From density inequalities to an energy bound: U¹⁸⁺

The uranium ion U¹⁸⁺ has 74 electrons and a fixed nucleus, with H = Σᵢ(−½∇ᵢ² − 92/rᵢ) + W (continuum, nonrelativistic, atomic units), where W sums 1/rᵢⱼ over 2701 pairs. A state with density ρ has kinetic energy T ≥ K∫ρ^(5/3) with K = 2.235 (Lieb–Thirring, with Frank, Hundertmark, Jex and Nam's constant), and ⟨W⟩ ≥ D(ρ) − C∫ρ^(4/3) with C = 1.68 (Lieb–Oxford), where D is the Hartree energy. Use them to bound U¹⁸⁺'s lowest energy E.

Bounds are rounded outwards (lower ones down, upper ones up). Gaps and percentages come from the printed numbers.

The Hartree–Fock determinant [Xe] 4f¹⁴ 5d⁶ ⁵D gives E ≤ −25561. It has T = 25561 against K∫ρ^(5/3) = 19017, and a repulsion 419 below its Hartree energy against the allowance C∫ρ^(4/3) = 916 (ρ spherically averaged). So Lieb–Thirring gives away 6544, or 26% of T, and Lieb–Oxford 497.

Without W, Lieb–Thirring gives E ≥ −1.471 × 92² × 74^(1/3) ≥ −52272, where the exact shells give −92²(2/2 + 8/8 + 18/18 + 32/32 + 14/50) ≥ −36226. To keep W, use D(ρ) ≥ ∫Vρ − D(σ), which drops D(ρ − σ) ≥ 0. Here σ is a sum of Gaussians of charges q and radii a, with the potential V = Σq erf(r/a)/r. Then E ≥ 74μ − D(σ) + ∫min[Kρ^(5/3) − Cρ^(4/3) − (92/r − V + μ)ρ], minimized over ρ at each point. With (q, a) = (1.4, 0.0076), (8.6, 0.036), (25.1, 0.12), (38.1, 0.33) and μ = −21, E ≥ −38826. That is still 2600 below the bare shells.

Instead, apply Lieb–Thirring only to a share ε of T, just to tame the concave term, and keep the rest exact. As f(ρ) = εKρ^(5/3) − Cρ^(4/3) ≥ −C²ρ/(4εK), that costs about εT + 74C²/(4εK) = 25561ε + 23.4/ε, which suggests ε ≈ 0.030. The full bound is best at ε = 0.03, which leaves 74 electrons in h = −0.485∇² − 92/r + V − C²/(0.12K), a shift of about 10.5. Then (q, a) = (1.2, 0.0092), (5.1, 0.036), (14.5, 0.097), (32.4, 0.26), (20.8, 0.6) gives D(σ) ≤ 9065.83 (the unrounded sum of self-energies near 62.4, 288, 865, 1611, 288 and cross terms near 186, 202, 169, 46.9, 806, 710, 199, 1910, 560, 1163) and, per electron, the lower bounds 1s² −3794.98, 2s² −671.85, 2p⁶ −649.51, 3s² −184.60, 3p⁶ −173.92, 3d¹⁰ −154.13, 4s² −62.53, 4p⁶ −57.69, 4d¹⁰ −48.75, 4f¹⁴ −36.45, 5s² −30.47, 5p⁶ −28.57, 5d⁶ −25.21, so E ≥ −17637.36 − 9065.83 ≥ −26704.

A better line under f is a tangent to its convex envelope g, taken at the local value of σ: f(ρ) ≥ g(σ) + g′(σ)(ρ − σ). For ε = 0.043, g = f above ρ = (C/(2εK))³ = 668, where the determinant has about 20 electrons. Now h = −0.4785∇² − 92/r + V + g′(σ), with (q, a) = (0.16, 0.0048), (1.2, 0.011), (5.2, 0.038), (14.5, 0.099), (32.6, 0.26), (20.4, 0.6). The tables give its terms at a few radii (adding V's parts as rounded), and then its filled levels beside the unscreened ones.

r | σ | V | g′(σ)
0.01 | 93100 | 16 + 96 + 151 + 165 + 141 + 38 = 607 | 228
0.03 | 12000 | 5 + 40 + 128 + 160 + 141 + 38 = 512 | 32.7
0.1 | 1290 | 2 + 12 + 52 + 123 + 135 + 38 = 362 | −5.40
0.3 | 101 | 0.5 + 4.0 + 17.3 + 48.3 + 97.5 + 35.4 = 203.0 | −7.34
1 | 1.05 | 0.2 + 1.2 + 5.2 + 14.5 + 32.6 + 20.0 = 73.7 | −7.34

subshell | electrons | −92²/(1.914n²) | determinant's orbital energy | level ≥
1s | 2 | −4422 | −3730 | −3661.61
2s | 2 | −1106 | −664 | −655.16
2p | 6 | −1106 | −642 | −635.84
3s | 2 | −491 | −180 | −179.51
3p | 6 | −491 | −169 | −169.93
3d | 10 | −491 | −149 | −151.88
4s | 2 | −276 | −56.3 | −58.95
4p | 6 | −276 | −51.3 | −54.41
4d | 10 | −276 | −42.0 | −45.84
4f | 14 | −276 | −29.2 | −33.76
5s | 2 | −177 | −21.9 | −27.24
5p | 6 | −177 | −19.8 | −25.42
5d | 6 | −177 | −16.2 | −22.15

With D(σ) ≤ 9124.42 (the unrounded sum of self-energies near 2.13, 52.2, 284, 847, 1631, 277 and cross terms near 18.1, 24.5, 26.4, 22.6, 6.14, 178, 197, 170, 46.0, 802, 728, 199, 1917, 549, 1148) and ∫[σg′(σ) − g(σ)] ≤ 306.17, E ≥ −17061.28 − 9124.42 − 306.17 ≥ −26492. Other shares, with σ refitted, give:

ε | constant shift: E ≥ | tangent: E ≥ | gain
0.01 | −27737 | −27731 | 6
0.02 | −26828 | −26768 | 60
0.09 | −27894 | −26709 | 1185
0.2 | −31550 | −27496 | 4054

Evaluating each step in the determinant splits the gap (uncertified):

step | constant, ε = 0.03 | tangent, ε = 0.043
Lieb–Oxford | 497 | 497
Lieb–Thirring on εT | 196 | 281
replacing f by a line | 433 | 141
D(ρ − σ) | 2 | 2
the rest (orbital relaxation, mesh and rounding) | 15 | 10

The pointwise, constant and tangent bounds miss the determinant by 52%, 4.5% and 3.6% of its energy. In the last, Lieb–Oxford causes 53% of the gap. The bound −26492 closes 91% of the bare shells' gap. Onsager's smearing, which needs no share of T, gives the best bound, E ≥ −25965. The pointwise, constant and tangent bounds took 0.4, 1 and 7 seconds, but the constant one started from the σ of Onsager's bound, which took 6.